Proving the ground-state spin of a seven-site cluster with 18 bonds as a hopping varies

The seven sites have one orbital each, and the 18 bonds are 1–2–…–7, 1–3, 1–4, 1–5, 1–7, 2–5, 2–6, 2–7, 3–6, 3–7, 4–6, 4–7 and 5–7. The Hamiltonian is H = −t Σ hᵢⱼ + U Σ nᵢ↑nᵢ↓, where hᵢⱼ = Σσ (c†ᵢσ cⱼσ + h.c.) hops along a bond. Here t = 1 and U = 4, so energies are in units of t.

Let H(λ) be this Hamiltonian with the hopping on 1–2, 1–3, 1–4, 1–5, 2–3, 2–5, 2–6, 3–4 and 3–6 multiplied by λ. E(S) is the finite model's lowest energy with seven electrons and total spin S. Which spin is lowest at each point of 0.2 ≤ λ ≤ 0.6?

Lower bounds are rounded down, intervals where the spin is proved are rounded inwards, and those that contain a crossing outwards. Percentages come from the printed intervals.

Values on a grid prove nothing in between, but each E is a minimum of functions linear in λ, and so is concave. It therefore lies above the chord through any two lower bounds, between their points, and below the straight line ⟨H(λ)⟩ of any one trial state, whose slope is that state's hopping energy on the scaled bonds per unit λ. The lower bounds below come from verified Cholesky factorizations (the numbers of multiplets are 784 for S = 1/2 and 392 for S = 3/2; 1.1 s in all), and the lines from the lowest state at each point, rounded upwards.

λ | E(1/2) ≥ | line above E(1/2) | E(3/2) ≥ | line above E(3/2) | other spins ≥
0.2 | −3.4167 | −3.3672 − 0.247λ | −3.4611 | −3.4777 + 0.0836λ | −2.8948
0.3 | −3.4635 | −3.2573 − 0.687λ | −3.4651 | −3.4157 − 0.1642λ | −2.9272
0.305 | −3.4670 | −3.2509 − 0.7084λ | −3.4660 | −3.4119 − 0.1767λ | −2.9292
0.6 | −3.8426 | −2.7795 − 1.7717λ | −3.6271 | −3.0776 − 0.9155λ | −3.0955

The lines above E(1/2) from λ = 0.305 and 0.6 meet at λ ≈ 0.44334, at a height of −3.5650. The nearest rival chord, under E(3/2), is at −3.5415 there and clears both ends too, so S = 1/2 on that whole interval. The points were chosen one at a time, each near the middle of a long stretch that was still open. Using every interval's chords and the lines from its two ends, they decide this much:

point added | proved | share of the range left open
0.2 and 0.6 | S = 3/2 on (0.2, 0.238); S = 1/2 on (0.442, 0.6) | 51%
0.3 | S = 3/2 on (0.2, 0.301); S = 1/2 on (0.312, 0.6) | 2.8%
0.305 | S = 3/2 on (0.2, 0.3027); S = 1/2 on (0.3032, 0.6) | 0.13%

The quartet and the doublet cross somewhere in 0.3027 ≤ λ ≤ 0.3032. At λ = 0.305 their lines' slopes are −0.1767 and −0.7084, so raising λ favours the doublet.